An off-centre donor in a flat parabolic wire

The confinement has ω_x = 1. In effective atomic units and without spin, H = ½p² + ½(x − 1)² − 1/r. Enclose E, the lowest level with even parity under y → −y, in the 2D continuum.

Bounds, including intermediate ones, are rounded outwards (lower ones down, upper ones up). Gaps and percentages come from the printed numbers.

Expanded, H = H₀ − 1/r with H₀ = ½p² + ½x² − x + 0.5. Its normal modes have Ω = 1 along x, and motion along y is free. So its spectrum in the sector starts at E₀ = 0.5.

Dropping the harmonic terms leaves the Coulomb level n = 1/2, so E ≥ −2. Giving 0.49p² to the attraction puts its level n = 1/2 at −2/0.98. Then H₀ − 0.49p² starts at 0.5·√0.02 ≥ 0.070. Together, E ≥ −1.971. From above, the trial function e^(−λr) with n, abs(m) = 1/2, 0 has ⟨H⟩ = 0.5λ² − 2λ + 0.5 + 0.375/λ², and λ = 2.1 gives E ≤ −1.409.

To prove E ≥ ε, show that H − ε has no negative eigenvalue. For a share t of the kinetic energy, write H − ε = [t(p² + λ²)/2 − 1/r] + W. The bracket is diagonal in the Sturmians, which are Coulomb functions with the common exponent λ and ⟨1/r⟩ = 1. Its entries are tλn − 1, with n = radial nodes + |m| + ½, so only the first few are negative. If W ≥ 0, then W ≥ WP(PWP)⁻¹PW for any projector P (Aronszajn), and with P on a few Sturmians that leaves a finite matrix. For one function φ, with w = ⟨s, Wφ⟩ on each Sturmian s, the determinant changes sign, so that one negative eigenvalue is lifted, if ⟨φ, Wφ⟩ + Σw²/(tλn − 1) < 0. Sturmians left out of a table have w = 0.

Take t = 0.72, λ = 2.2 and ε = −1.498. Then H₀ − 0.36p² starts at 0.5·√0.28 ≥ 0.26457. That is at least ε + tλ²/2 = 0.2444, so W ≥ 0. For the single Sturmian φ with n, abs(m) = 1/2, 0,
  Wφ = [0.308/r − 0.422 + ½x² − x]φ.
The table has each operator's element between s and φ at λ = 1. By scaling, w is their sum with the weights −0.422/2.2 ≈ −0.19182, 0.5/2.2³ ≈ 0.046957 and −1/2.2² ≈ −0.20661, plus 0.308 for s = φ.
s (n, abs(m)) | overlap | x² | x | w | tλn − 1 | w²/(tλn − 1)
1/2, 0 | 1/2 | 3/8 | 0 | 0.22970 | −0.208 | −0.25366
3/2, 0 | −1/2 | −9/8 | 0 | 0.043083 | 1.376 | 0.00135
3/2, 1 | 0 | 0 | 3/4 | −0.15496 | 1.376 | 0.017451
5/2, 0 | 0 | 9/8 | 0 | 0.052827 | 2.96 | 9.43e-4
5/2, 1 | 0 | 0 | −√3/4 | 0.089465 | 2.96 | 0.0027040
5/2, 2 | 0 | 5√3/8 | 0 | 0.050832 | 2.96 | 8.73e-4
7/2, 0 | 0 | −3/8 | 0 | −0.017609 | 4.544 | 6.82e-5
7/2, 2 | 0 | −√15/8 | 0 | −0.022733 | 4.544 | 1.14e-4
The last column and ⟨φ, Wφ⟩ = 0.22970 add up to −4.6e-4 < 0. That lifts the bracket's only negative entry, so E ≥ −1.498.

A mixture φ = Σ c·s does better, at t = 0.83, λ = 2 and ε = −1.48. Then H₀ − 0.415p² starts at 0.5·√0.17 ≥ 0.20615. That covers ε + tλ²/2 = 0.18. With ⟨X⟩ for ⟨s, Xφ⟩ at λ = 2,
  w = ⟨s, Wφ⟩ = 0.34·n·c − 0.02⟨1⟩ + 0.5⟨x²⟩ − ⟨x⟩.
s (n, abs(m)) | c | ⟨1⟩ | ⟨x²⟩ | ⟨x⟩ | w | tλn − 1 | w²/(tλn − 1)
1/2, 0 | 10 | 2.500 | 0.4688 | 0.1875 | 1.697 | −0.17 | −16.94
3/2, 0 | 0 | −2.50000 | −1.40625 | −0.562500 | −0.09063 | 1.49 | 0.0055
3/2, 1 | 1 | 0.7500 | 0.7031 | 1.875 | −1.028 | 1.49 | 0.7093
5/2, 0 | 0 | 0 | 1.4063 | 0.56250 | 0.1407 | 3.15 | 0.0063
5/2, 1 | 0 | −0.43301 | −1.2178 | −1.0825 | 0.4823 | 3.15 | 0.074
5/2, 2 | 0 | 0 | 1.3532 | 0.54127 | 0.1353 | 3.15 | 0.0058
7/2, 0 | 0 | 0 | −0.46875 | −0.18750 | −0.04688 | 4.81 | 4.6e-4
7/2, 1 | 0 | 0 | 0.8611 | 0 | 0.4306 | 4.81 | 0.039
7/2, 2 | 0 | 0 | −0.60515 | −0.24206 | −0.06052 | 4.81 | 7.6e-4
7/2, 3 | 0 | 0 | 0.5188 | 0 | 0.2594 | 4.81 | 0.014
9/2, 1 | 0 | 0 | −0.2223 | 0 | −0.1112 | 6.47 | 0.0019
9/2, 3 | 0 | 0 | −0.1961 | 0 | −0.09805 | 6.47 | 0.0015
Here Σ cw = 15.94 and the last column sums to −16.08. Their total is negative, so E ≥ −1.48.

Now P takes all Sturmians with n ≤ N. The upper bound is Rayleigh–Ritz's in the same shells, with its own λ, and both are checked in interval arithmetic.
N | functions | λ | t | lower | upper | gap/binding | seconds, given λ
1/2 | 1 | 2.3 | 0.67 | −1.494 | −1.409 | 0.043 | 0.03
3/2 | 3 | 1.9 | 0.9 | −1.4727 | −1.4690 | 0.0019 | 0.02
5/2 | 6 | 2.6 | 0.53 | −1.47192 | −1.47103 | 4.5e-4 | 0.03
9/2 | 15 | 2 | 0.836 | −1.471600 | −1.471569 | 1.6e-5 | 0.04
13/2 | 28 | 2.5 | 0.57 | −1.4715861 | −1.4715842 | 9.6e-7 | 0.03
The binding energy obeys 1.9715842 ≤ E₀ − E ≤ 1.9715861, and relative gaps use its lower end. The earlier lower bounds fall short of the best upper one by 27% (free atom), 25% (shared kinetic energy), 1.3% (one-function projection) and 0.43% (mixture).

Perturbation theory from −2 adds 0.59375 at first order, and −0.009705 (|m| = 0), −21/256 (|m| = 1) and −0.005188 (|m| = 2) at second order. Its total, −1.5032, is below the best lower bound by 1.6% of the binding energy.

Keeping only the lowest angular momenta, at N = 9/2 and the same λ, with t searched afresh:
max abs(m) | its weight in ψ at N = 13/2 (uncertified) | lower | upper
0 | 0.9790 | −1.4784 | −1.413
1 | 0.0208 | −1.47170 | −1.47098
2 | 1.0e-4 | −1.471650 | −1.47118
3 | 1.0e-4 | −1.471600 | −1.471565

The best Ritz function's moments (uncertified), with the first trial's in brackets, are ⟨1/r⟩ ≈ 3.98 (4.20), ⟨x²⟩ ≈ 0.194 (0.170), ⟨y²⟩ ≈ 0.191 (0.170) and ⟨x⟩ ≈ 0.119 (0).

Other levels, bounded the same way:
sector | level | lower | upper | level − E ≥ | ≤
odd in y | 1 | 0.2142 | 0.2143 | 1.6857 | 1.6859

Varying the offset, which leaves E₀ the same:
offset | binding at least | at most
0.1 | 2.4116 | 2.4117
0.6 | 2.2552 | 2.2553
1 | 1.9715 | 1.9716
1.3 | 1.6699 | 1.6700